The ground-state spin of Cr₈ as a doubly bridged double cubane

All 8 sites are Cr³⁺ (s = 3/2). H = Σ J Sᵢ·Sⱼ over 14 bonds (model values, cm⁻¹):
J = 16 on 3–6, 4–5
J = 12 on 1–2, 1–3, 1–4, 2–3, 2–4, 3–4, 5–6, 5–7, 5–8, 6–7, 6–8, 7–8
Without diagonalizing, which total spin from 0 to 12 has the least energy E(S)? M is the total Sᶻ.

Bounds are rounded outwards (lower ones down, upper ones up) unless marked “about”. Differences and the percentage come from the printed bounds.

Lieb–Mattis fails on the loop 1–2–3–1, with its 3 antiferromagnetic bonds. A best collinear state turns 2, 3, 5, 7 down and frustrates 1–4, 2–3, 5–7, 6–8, for an energy −396 + 2×108 = −180 and |M| = 0.

S(A) sums the spins on the sites A, and a ⊗ b → c gives the sizes of two spins and of their sum. In a coupled state Sᵢ acts as gᵢS(A) (projection theorem), with g = 1 at first. Joining A to B adds the energy K times the product S(A)·S(B), where K = Σ J gᵢgⱼ over the bonds between them:
  Align S(3,5) to 3: g = 1/2.
  Align S(4,6) to 3: g = 1/2.
  S₇ with S₈, 3/2 ⊗ 3/2 → 0: product (0 − 3.75 − 3.75)/2 = −3.75, K = 12, energy −45.
  S₁ with S₂, 3/2 ⊗ 3/2 → 0: product (0 − 3.75 − 3.75)/2 = −3.75, K = 12, energy −45.
  S(3,5) with S(4,6), 3 ⊗ 3 → 0: product (0 − 12 − 12)/2 = −12, K = 2×12×(1/2)×(1/2) + 2×16×(1/2)×(1/2) = 14, energy −168.
So min E ≤ −2×45 − 168 = −258, with S = 0. A matrix-product state certifies E(0) ≤ −258.6. Any sector with a lower bound above that is out.

Split H − 24M into solvable pieces, whose minima add up to a lower bound. M′ is a piece's own M:
  16 S₃·S₆ is least at 3/2 ⊗ 3/2 → 0: 16×(−3.75) = −60; likewise S₄·S₅
  6 S(1,2,3,4)² − 24M′ is least at spin 1: 6×2 − 24×1 = −12; likewise S(5,6,7,8)²
The pieces' fields total 24 on every site. Subtract the squares' s(s+1) terms, 180. The sum is −2×60 − 2×12 − 180 = −324, so at M = S, E(S) ≥ −324 + 24S. That reaches −258.6 at S ≈ 2.73, and excludes S ≥ 3.

A moment bound minimizes ⟨H⟩ requiring only ⟨O†O⟩ ≥ 0 for spin polynomials O of a given degree (at degree 3, scalars and vectors on connected sites), and that S² acts as S(S+1) in the moments used. Optimality adds two facts about a sector's lowest state: ⟨[H, Sᵢ·Sⱼ×Sₖ]⟩ = 0, and ⟨[O, [H, O]]⟩ ≥ 0 for O = Σ c Sᵢ·Sⱼ. Certified bounds on E(S) (costs are for S = 0), with a dash where one wasn't run:
S | multiplets | degree 1 (7 moments, <0.1 s) ≥ | degree 2 (67, <0.1 s) ≥ | + optimality (67, <0.1 s) ≥ | + degree 3 (278, 0.8 s) ≥ | trial ≤
0 | 364 | −300.01 | −258.67 | −258.67 | −258.61 | −258.60
1 | 1000 | −294.01 | −252.47 | −252.41 | −251.68 | −250.33
2 | 1400 | −282.01 | −240.09 | – | – | –
3 | 1505 | −264.01 | −221.51 | – | – | –
The spins not listed are already excluded.

Degree 1 removes none; degree 2 removes S = 1 and 2. E(0) is enclosed to 0.01 cm⁻¹ (0.0039% of 258.6). So the ground state has S = 0, as the collinear state suggests. The lowest level of another spin lies between −251.68 + 258.6 = 6.92 and −250.33 + 258.61 = 8.28 cm⁻¹ higher. In H − hM, no higher spin crosses before h = 6.92 cm⁻¹, about 7.4 T at g = 2 (0.9337 cm⁻¹ per tesla).

Uncertified, symmetrized ⟨Sᵢ·Sⱼ⟩ at S = 0 in the last relaxation (trial state in brackets), for one bond of each symmetry class: −3.75 (−3.75) on 1–2, 0.00 (0.00) on 1–3, −2.84 (−2.84) on 3–4, −3.14 (−3.14) on 3–6.